Free energy of a mixed-spin Heisenberg cluster on a ring of 5

Quantum spins a, c, e of size 1 and b, d of size 5/2 have H = ΣJ S·S′ = a·b + b·c + c·d + d·e + 3 a·e. With ħ and Boltzmann's constant 1, bound F = −T ln Z at T = 2.

Bounds are rounded outwards (lower ones down, upper ones up), and the gaps between them come from the printed numbers.

There are 3³ × 6² = 972 states. With X = S(S + 1) = 2 and 35/4, the means mₙ of Hⁿ over them are m₁ = 0, m₂ = ΣJ²XX′/3 = (4×2×(35/4) + 9×2²)/3 = 106/3 and, with no triangles, m₃ = −ΣJ³XX′/6 = −(4×2×(35/4) + 27×2²)/6 = −89/3. Exact integer traces give the next ones as 37627/12, −374405/72, 56037853/144, −795580387/864.

Adding angular momenta, a·b ≥ −7/2, 3 a·e ≥ −6, c·(b + d) ≥ −6 and d·e ≥ −7/2, so H ≥ −19. Parallel spins give the ceiling 13.

Z/972 is the mean over the spectrum of φ(x) = exp(−(1/2)x), whose derivatives alternate in sign. A Gauss, Radau or Lobatto rule replaces the spectrum by a few weighted nodes with the same first K moments. It fixes none, one or both of those two ends as nodes, and the others are the roots of an orthogonal polynomial. By Hermite's remainder it overestimates Z if it has a node at −19, and otherwise underestimates it.
K = 2: Radau gives (106/1189) φ(−19) + 0.9108 φ(106/57) ≈ 1191 + 0.4, so F ≥ −27.925.
   Radau gives (507/613) φ(−106/39) + (106/613) φ(13) ≈ 3.219 + 0.0003, so F ≤ −16.097.
K = 3: Lobatto gives 0.041581 φ(−19) + 0.84186 φ(−547/635) + 0.11656 φ(13) ≈ 555.5 + 1.3 + 0.0002, so F ≥ −26.404.
   Gauss, from the roots of 318x² + 267x − 11236, gives 0.46477 φ(−6.3788) + 0.5352 φ(5.539) ≈ 11.282 + 0.034, so F ≤ −18.611.
K = 4: Radau, from the roots of 393956x² − 942991x − 11551022, gives 0.01594 φ(−19) + 0.5709 φ(−4.349) + 0.4132 φ(6.742) ≈ 213.0 + 5.0 + 0.01, so F ≥ −24.528.
   Radau, from the roots of 183908x² + 1025937x − 4129326, gives 0.30138 φ(−8.2877) + 0.6398 φ(2.709) + 0.05880 φ(13) ≈ 19.001 + 0.165 + 9×10⁻⁵, so F ≤ −19.664.
K = 5: Lobatto, from the roots of x² + 2.846x − 24.81, gives 0.007306 φ(−19) + 0.3883 φ(−6.603) + 0.5577 φ(3.757) + 0.04672 φ(13) ≈ 97.61 + 10.54 + 0.09 + 7×10⁻⁵, so F ≥ −23.128.
   Gauss, from the roots of x³ + 0.81576x² − 88.058x + 0.84300, gives 0.19211 φ(−9.8052) + 0.5988 φ(0.009574) + 0.2091 φ(8.980) ≈ 25.87 + 0.60 + 0.002, so F ≤ −20.310.
K = 6: Radau, from the roots of x³ − 2.8832x² − 79.204x + 109.30, gives 0.0035384 φ(−19) + 0.26680 φ(−8.2787) + 0.5769 φ(1.345) + 0.1528 φ(9.817) ≈ 47.272 + 16.745 + 0.294 + 0.001, so F ≥ −22.087.
   Radau, from the roots of x³ + 7.907x² − 48.50x − 158.4, gives 0.12168 φ(−11.006) + 0.47169 φ(−2.548) + 0.37335 φ(5.647) + 0.033280 φ(13) ≈ 29.86 + 1.69 + 0.02 + 5×10⁻⁵, so F ≤ −20.663.

Twenty traces took 0.4 s. Gaps are relative to −T ln 972 − F, which is 7.15 at the last row's midpoint, and some odd K are skipped.
K | F ≥ | F ≤ | gap
6 | −22.087 | −20.663 | 20%
7 | −21.388 | −20.810 | 8.1%
8 | −21.091 | −20.879 | 3.0%
9 | −20.964 | −20.901 | 0.88%
10 | −20.929 | −20.910 | 0.27%
12 | −20.9140 | −20.9128 | 0.017%
14 | −20.913089 | −20.913041 | 0.00067%
16 | −20.9130499 | −20.9130482 | 2.4×10⁻⁵%
For the lower bound at K = 6, the bond-by-bond floor −20 gives −22.345, and the floor −13.92 from a certified diagonalization gives −21.137.

The susceptibility has χT = tr M²e^(−H/T)/Z, with M = ΣSᶻ. The same rules bound that trace, on the spectrum weighted by M², and it is divided by the opposite bound on Z. The mean of M² over all states is ΣX/3 = 47/6, that of M²H is (2/9)ΣJXX′ = 164/9, and higher powers of H give 1975/6, 179411/108, 6936797/216, 803469703/3888. With K = 12:
T | F ≥ | F ≤ | χT ≥ | χT ≤
8 | −57.263 | −57.262 | 5.964 | 5.965
4 | −31.781 | −31.780 | 4.833 | 4.834
2 | −20.914 | −20.912 | 3.859 | 3.865
1 | −16.94 | −16.76 | 2.83 | 4.34
1/2 | −17.29 | −15.09 | 0.03 | no useful bound